Spectral gap of a quantum graph with nine vertices and nine wires

The wires are AB, BC, BD, BE, CF, DF, FG of length 1; CH, DI of length 2. The Hamiltonian is −d²/dx², with ψ continuous and outgoing slopes that add up to zero at each vertex, so λ₁ = 0. Bound the gap λ₂. How far does it fall when a wire is cut at its midpoint?

Bounds are rounded outwards (lower ones down, upper ones up). Percentages and ratios come from the printed bounds.

Cutting AB, BE, CH, DI or FG disconnects the graph, so rearrangement compares it only with an interval of the same length 11 (Nicaise): λ₂ ≥ π²/121 ≥ 0.0815.

From above, take ψ linear on each wire, with A = 0, B = 0, C = 1, D = −1, E = 0, F = 0, G = 0, H = 3, I = −3.

wire | ℓ | ∫ψ′² | ∫ψ | ∫ψ²
AB | 1 | 0 | 0 | 0
BC | 1 | 1 | 1/2 | 1/3
BD | 1 | 1 | −1/2 | 1/3
BE | 1 | 0 | 0 | 0
CF | 1 | 1 | 1/2 | 1/3
CH | 2 | 2 | 4 | 26/3
DF | 1 | 1 | −1/2 | 1/3
DI | 2 | 2 | −4 | 26/3
FG | 1 | 0 | 0 | 0
all | 11 | 8 | 0 | 56/3

Its mean is zero, so λ₂ ≤ 8/(56/3) = 3/7 ≤ 0.4286.

On all such functions, ∫ψ′² − 0.42∫ψ² has the diagonal (0.86, 3.44, 1.94, 1.94, 0.86, 2.58, 0.86, 0.22, 0.22) and the off-diagonals −1.07 for ℓ = 1 and −0.64 for ℓ = 2. Of its pivots 0.860, 2.11, 1.40, 1.19, −0.373, 4.86, 0.624, 0.187, 0.017, one is negative, so these functions' gap exceeds 0.42. The rest of a general ψ vanishes at the vertices, adds its energy without a cross term, and costs at least π²/4. By Cauchy–Schwarz, 1/λ₂ ≤ 1/0.42 + 4/π², so λ₂ ≥ 0.3589. Dividing the wires into equal elements, the same two arguments give:

length | nodes | lower | upper | width/upper | time
1 | 11 | 0.376 | 0.391 | 3.8% | 2 ms
1/2 | 22 | 0.3781 | 0.3819 | 1.0% | 3 ms
1/4 | 44 | 0.37865 | 0.37957 | 0.24% | 4 ms
1/8 | 88 | 0.37877 | 0.37901 | 0.063% | 9 ms

On a wire of length ℓ, a solution of energy k² is fixed by its end values, which allows an exact count. The number of levels below k² is Σ⌊kℓ/π⌋ plus the number of negative Gaussian pivots of the vertex matrix with diagonal Σ cot kℓ and off-diagonals −1/sin kℓ.

Here every kℓ is below π, so only the pivots count.

k | pivots, A to I | count
0.61547 | 1.41, 3.54, 2.33, 2.02, −0.404, 9.90, 1.11, 0.321, 5.2×10⁻⁵ | 1
0.61548 | 1.41, 3.54, 2.33, 2.02, −0.404, 9.90, 1.11, 0.321, −1.6×10⁻⁶ | 2

The count alone gives 0.378803 ≤ λ₂ ≤ 0.378816, and its lower bound is 4.6 times the first one.

A cut only removes a constraint, so it cannot raise λ₂. The same count is repeated for each wire that lies on a loop.

cut | trial ψ at its vertices | new λ₂ ≥ | new λ₂ ≤ | change of midpoint
BC | 0, 1 | 0.17972 | 0.17973 | −53%
BD | 0, −1 | 0.17972 | 0.17973 | −53%
CF | 1, 0 | 0.20019 | 0.20020 | −47%
DF | −1, 0 | 0.20019 | 0.20020 | −47%

Among these, the largest fall is 53%, for BC or BD.